Where the heavier nuclei go in LiH₃⁵⁺ as a piece of the square lattice

Sites 1–4 are fixed in the xy plane at (0,1), (1,0), (1,1) and (2,1), in units of 0.9. Arrangement I has Li on 1; II has Li on 2; III has Li on 3. The other sites hold protons. An electron in ℝ³ has H = −½Δ − Σ Zᵢ/rᵢ in atomic units, Zᵢ being the 4 charges and rᵢ its distances to them. How do I, II and III rank by the ground energy E, and by E + U with the nuclear repulsion U?

Bounds are rounded outwards (lower ones down, upper ones up). Differences and the percentage come from the printed bounds.

First, each one's point group, its repulsion, and the upper bound from an atomic orbital exp(−Zᵢrᵢ) on the best site:
I (Cs): U = 5/0.9 + 4/√1.62 + 3/1.8 is in [10.3649, 10.3650]. Site 1 feels the potential 1/0.9 + 1/1.27 + 1/1.8 ≈ 2.45, and gives E ≤ −6.93.
II (C₂v): U = 5/0.9 + 6/√1.62 + 1/1.8 is in [10.8251, 10.8252]. Site 2 feels the potential 1/0.9 + 2/1.27 ≈ 2.69, and gives E ≤ −7.16.
III (C₂v): U = 9/0.9 + 2/√1.62 + 1/1.8 is in [12.1269, 12.1270]. Site 3 feels the potential 3/0.9 ≈ 3.33, and gives E ≤ −7.77.

By Lieb's monotonicity theorem, E can't fall if none of the 6 distances shrinks. No matching of equal nuclei does that for any two of I, II and III.

Write E = −k²/2. Relative to −½Δ + k²/2, each k/rᵢ has the eigenvalue 1/n on the nth shell of Sturmians (hydrogen orbitals with exponent k) about its site. Raising these to 1/(N+1) past shell N can only strengthen the attraction, and dropping them only weaken it, so finite matrices enclose E (Birman–Schwinger). The table has these enclosures, and how many of the 3 pairs they order.
N | I | II | III | by E | by E+U | time
2 | [−8.21, −5.62] | [−8.24, −5.82] | [−8.48, −6.38] | 0 | 0 | 30 ms
4 | [−7.32, −6.65] | [−7.48, −6.98] | [−7.96, −7.61] | 2 | 2 | 30 ms
6 | [−7.16, −6.90] | [−7.36, −7.17] | [−7.89, −7.75] | 3 | 3 | 70 ms
8 | [−7.11, −6.98] | [−7.322, −7.228] | [−7.858, −7.794] | 3 | 3 | 0.2 s
12 | [−7.078, −7.031] | [−7.299, −7.264] | [−7.843, −7.819] | 3 | 3 | 2.3 s

With the best bounds above, the differences in E are II − III in [0.520, 0.579] and I − II in [0.186, 0.268]. So III < II < I. The widest enclosure is 6.3% of the least difference between III and I, 0.741. The differences in E + U are II − I in [0.192, 0.275] and III − II in [0.722, 0.782]. So I < II < III.